A particle in a polyiamond of 23 triangles

·· ·· ·· ·· ▼A ▲B ·· ·· ·· ··
▲C ·· ·· ·· ▲D ▼E ▲F ▼G ▲H ··
▼I ▲J ▼K ▲L ▼M ▲N ▼O ▲P ▼Q ▲R
·· ▼S ·· ▼T ·· ▼U ▲V ▼W ·· ··

These equilateral triangles of side 1 are joined along their common edges. Bound the lowest eigenvalue λ₁ of the continuum −∇² with hard walls. How fast do the bounds converge?

Bounds are rounded outwards (lower ones down, upper ones up), and the tabulated levels μ are rounded down. Gaps and errors come from the printed numbers.

The area is 23√3/4, so Faber–Krahn gives λ₁ ≥ 1.824. Along the three lattice directions, chord lengths ℓ are at most (5, 4, 3) in O and P; (5, 3, 3) in M and N; (4, 3, 3) in E and F. Each chord costs at least π²/ℓ², |∇ψ|² is 2/3 of the three squared derivatives' sum, and no triangle, listed or not, has a smaller Σ1/ℓ² than the first, so λ₁ ≥ (2π²/3)(1/25 + 1/16 + 1/9) ≥ 1.405.

Crouzeix–Raviart functions are linear on each triangle and match only at edge midpoints. Their lowest level μ obeys μu = 16u − 4s, where s sums u over the other edges of an edge's two triangles. By Collatz–Wielandt, the largest s/u for any positive u on the 25 inner edges bounds μ from below:

edge | u | s | s/u ≤
AB | 12 | 40 | 3.334
BE | 40 | 12 + 49 + 71 = 132 | 3.300
CI | 2 | 6 | 3.000
DE | 49 | 40 + 54 + 71 = 165 | 3.368
DM | 54 | 49 + 55 + 78 = 182 | 3.371
EF | 71 | 40 + 49 + 57 + 93 = 239 | 3.367
FG | 57 | 71 + 93 + 28 = 192 | 3.369
FO | 93 | 71 + 57 + 95 + 90 = 313 | 3.366
GH | 28 | 57 + 36 = 93 | 3.322
HQ | 36 | 28 + 62 + 30 = 120 | 3.334
IJ | 6 | 2 + 12 + 6 = 20 | 3.334
JK | 12 | 6 + 6 + 28 = 40 | 3.334
JS | 6 | 6 + 12 = 18 | 3.000
KL | 28 | 12 + 55 + 25 = 92 | 3.286
LM | 55 | 54 + 28 + 25 + 78 = 185 | 3.364
LT | 25 | 28 + 55 = 83 | 3.320
MN | 78 | 54 + 55 + 95 + 59 = 263 | 3.372
NO | 95 | 93 + 78 + 59 + 90 = 320 | 3.369
NU | 59 | 78 + 95 + 25 = 198 | 3.356
OP | 90 | 93 + 95 + 62 + 52 = 302 | 3.356
PQ | 62 | 36 + 90 + 52 + 30 = 208 | 3.355
PW | 52 | 90 + 62 + 23 = 175 | 3.366
QR | 30 | 36 + 62 = 98 | 3.267
UV | 25 | 59 + 23 = 82 | 3.280
VW | 23 | 52 + 25 = 77 | 3.348

So μ ≥ 16 − 4×263/78 = 98/39, from MN. Liu's bound 1/λ₁ ≤ 1/μ + (0.1893h)² allows for what such functions miss on triangles of side h. With h = 1 it gives λ₁ ≥ 2.305. From above, take a continuous piecewise linear ψ with these values on the lattice with h = 1/2, where dots lie on the wall:

                 ·   ·   ·
                   ·   1   ·
     ·               ·   5   ·   ·   ·
   ·   ·           ·   9  13  12   7   ·
 ·   0   ·   ·   ·   9  17  20  16   8   ·
   ·   0   0   1   5  13  20  20  12   4   ·
     ·   0   ·   1   ·  11  16  11   ·   ·   ·
       ·   ·   ·   ·   ·   7   7   ·
         ·       ·       ·   ·   ·

With Σψ² = 3311 and Σψψ′ = 8049 over neighbouring pairs, λ₁ ≤ 32(9933 − 8049)/(9933 + 8049) ≤ 3.353. On finer meshes, the same two methods give:

h | edges | μ | lower | upper | gap/upper | time
1/2 | 119 | 2.87659 | 2.8043 | 3.3456 | 16% | 10 ms
1/4 | 514 | 2.9907 | 2.9708 | 3.1484 | 5.6% | 20 ms
1/8 | 2132 | 3.03236 | 3.02722 | 3.08774 | 2.0% | 50 ms
1/16 | 8680 | 3.04762 | 3.04632 | 3.06790 | 0.70% | 0.3 s (also bounding λ₂ to λ₅)

Given λ₂ ≥ 6.79 from the last mesh, Lehmann–Goerisch with 2749 quartic functions narrows this to 3.056968 ≤ λ₁ ≤ 3.057044.

Against λ₁ ≈ 3.05701, halving h divides the lower bound's error by 2.93, 2.89 and 2.79 in turn, and the upper bound's by 3.16, 2.97 and 2.82. The widest corners are 300°, where ψ grows as r^(3/5), so the factor should tend to 2^(6/5) = 2.30 rather than 4.